Ground-state bootstrap of coupled anharmonic modes

On the whole of ℝ², with ħ = 1, H = ½(p_x² + p_y²) + V and
  V = 2x² + 0.25x⁴ − 2y² + y⁴ − 0.5x + x²y.
Bound the ground energy E₀ on both sides.

Bounds, including derived ones, are rounded outwards (lower ones down, upper ones up). Widths and growth factors come from the printed numbers, and keep two significant digits.

The partial derivatives of V are
  V_x = x³ + 2xy + 4x − 0.5
  V_y = 4y³ + x² − 4y
Stationarity, ⟨[H, O]⟩ = 0, gives
  O = xp_x: ⟨p_x²⟩ = ⟨x⁴⟩ + 2⟨x²y⟩ + 4⟨x²⟩ − 0.5⟨x⟩
  O = yp_y: ⟨p_y²⟩ = 4⟨y⁴⟩ + ⟨x²y⟩ − 4⟨y²⟩
  O = p_x: ⟨x³⟩ + 2⟨xy⟩ + 4⟨x⟩ − 0.5 = 0
  O = p_y: 4⟨y³⟩ + ⟨x²⟩ − 4⟨y⟩ = 0
So E₀ = ⟨ε⟩, with ε = 0.75x⁴ + 3y⁴ + 2.5x²y + 4x² − 4y² − 0.75x.

Every state has ⟨O†O⟩ ≥ 0, and the ground state also has ⟨O†[H, O]⟩ ≥ 0, as O cannot lower its energy. For O = ∂_x + W, with a polynomial W, these are ⟨P⟩ ≥ 0 and ⟨N⟩ ≥ 0, where
  P = xV_x + W² − W_x, N = ½V_xx − 2WV_x + 0.5|∇W|², and likewise in the other variables.

From below:
  O = ∂_x − 0.2 + 1.9x + 0.1y + 0.3xy: P₁ = x⁴ + 0.09x²y² + 3.14x²y + 0.06xy² + 7.61x² + 0.26xy + 0.01y² − 1.26x − 0.34y − 1.86
  O = ∂_y + 0.1 − 0.1x + 0.5y + 0.6x² − 0.2y²: P₂ = 0.36x⁴ − 0.24x²y² + 4.04y⁴ − 0.12x³ + 1.6x²y + 0.04xy² − 0.2y³ + 0.13x² − 0.1xy − 3.79y² − 0.02x + 0.5y − 0.49
  ε − 0.5P₁ − 0.5P₂ = 0.07x⁴ + 0.075x²y² + 0.98y⁴ + 0.06x³ + 0.13x²y − 0.05xy² + 0.1y³ + 0.13x² − 0.08xy − 2.11y² − 0.11x − 0.08y + 1.175
This equals −0.03 + vᵀGv, where the positive pivots of G's Gaussian elimination show that it is a sum of squares:
  v = (y², xy, x², y, x, 1), G = [0.98, 0, −0.0159, 0.05, 0.008, −1.07; 0, 0.1068, 0, −0.033, 0.0673, −0.02; −0.0159, 0, 0.07, −0.0023, 0.03, −0.003; 0.05, −0.033, −0.0023, 0.03, −0.02, −0.04; 0.008, 0.0673, 0.03, −0.02, 0.136, −0.055; −1.07, −0.02, −0.003, −0.04, −0.055, 1.205], pivots ≈ 0.98, 0.11, 0.070, 0.017, 0.080, 0.015
Hence E₀ ≥ −0.03.

From above:
  O = ∂_x + 2.5x: N₃ = −5x⁴ − 10x²y − 18.5x² + 2.5x + y + 5.125
  O = ∂_y + 2.5y: N₄ = −20y⁴ − 5x²y + 26y² + 1.125
  −ε − 0.2N₃ − 0.15N₄ − 0.04V_x = 0.25x⁴ − 0.04x³ + 0.25x²y − 0.3x² − 0.08xy + 0.1y² + 0.09x − 0.2y − 1.17375
This equals −1.33 + vᵀGv:
  v = (x², y, x, 1), G = [0.25, 0.125, −0.02, −0.18; 0.125, 0.1, −0.04, −0.1; −0.02, −0.04, 0.06, 0.045; −0.18, −0.1, 0.045, 0.15625], pivots ≈ 0.25, 0.038, 0.034, 0.0091
Hence E₀ ≤ 1.33.

Give weight 1 to x and y and weight 2 to each momentum. Both conditions, for all O up to a total weight, and stationarity, for products of two such O, form a semidefinite program in the moments. Its least and greatest ⟨H⟩ bound E₀, and its duals are checked exactly. The width between the bounds is relative to the zero-point energy, E₀ − min V ≈ 1.89.

constraints | free moments | lower | upper | width | seconds
⟨V⟩ with position moments only | 14 | −1.0618 | none | — | 0.01
weight 2, without ⟨O†[H, O]⟩ ≥ 0 | 11 | 0.08 | none | — | 0.02
weight 2 (8 operators) | 17 | 0.08 | 1.25 | 0.62 | 0.04
weight 3 (16 operators) | 35 | 0.783 | 1.13 | 0.18 | 0.1
weight 4 (30 operators) | 52 | 0.82732 | 0.896 | 0.036 | 0.5
weight 5 (50 operators) | 85 | 0.8278782 | 0.82824 | 1.9×10⁻⁴ | 2
weight 6 (80 operators) | 115 | 0.82788466 | 0.82788574 | 5.7×10⁻⁷ | 13
weight 7 (120 operators) | 167 | 0.82788478 | 0.82788479 | 5.3×10⁻⁹ | 64

Trial states give E₀ ≤ 0.842 (Hartree product) and E₀ ≤ 0.82788479 (44 oscillator states a variable). The bootstrap's upper bound passes the first at weight 5.

With constraints left out at weight 5, each bound's distance from the opposite end of the best interval, [0.82788478, 0.82788479], grows by the factor in brackets:

restriction | lower | upper
momenta appear in no product | 0.793 (×5300) | 1.22 (×1100)
no O above weight 2 mixes variables | 0.82773 (×23) | 0.840 (×34)
⟨O†O⟩ only without momenta | 0.8262 (×260) | 0.849 (×59)
⟨O†[H, O]⟩ ≥ 0 only to weight 4, stationarity kept | 0.82732 (×86) | 0.896 (×190)
no O of weight 5 acts on y | 0.82733 (×84) | 0.896 (×190)

The same constraints bound other means. The further columns are uncertified.

mean of | certified at weight 5 | a loose optimum at weight 2, without ⟨O†[H, O]⟩ ≥ 0 | Hartree product state
x | [0.13184, 0.13191] | 0.13 | 0.12
y | [−0.3425, −0.3413] | −0.032 | −0.35
x² | [0.27250, 0.27258] | 0.27 | 0.26
y² | [0.63301, 0.63331] | 1.07 | 0.63
xy | [−0.06487, −0.06472] | −0.056 | −0.043
x⁴ | [0.21893, 0.21905] | 0.12 | 0.20
p_x² | [1.00071, 1.00095] | 1.02 | 1.01

The covariance of x and y is in [−0.01988, −0.01954], so they are anticorrelated. The variance of x is at least 0.255, so the dipole sum rule makes its polarizability at least 4 × 0.255² ≥ 0.260. The harmonic approximation min V + ½Σω, with min V ≈ −1.062 and ω ≈ 1.46, 2.87, gives 1.103, which is provably too high.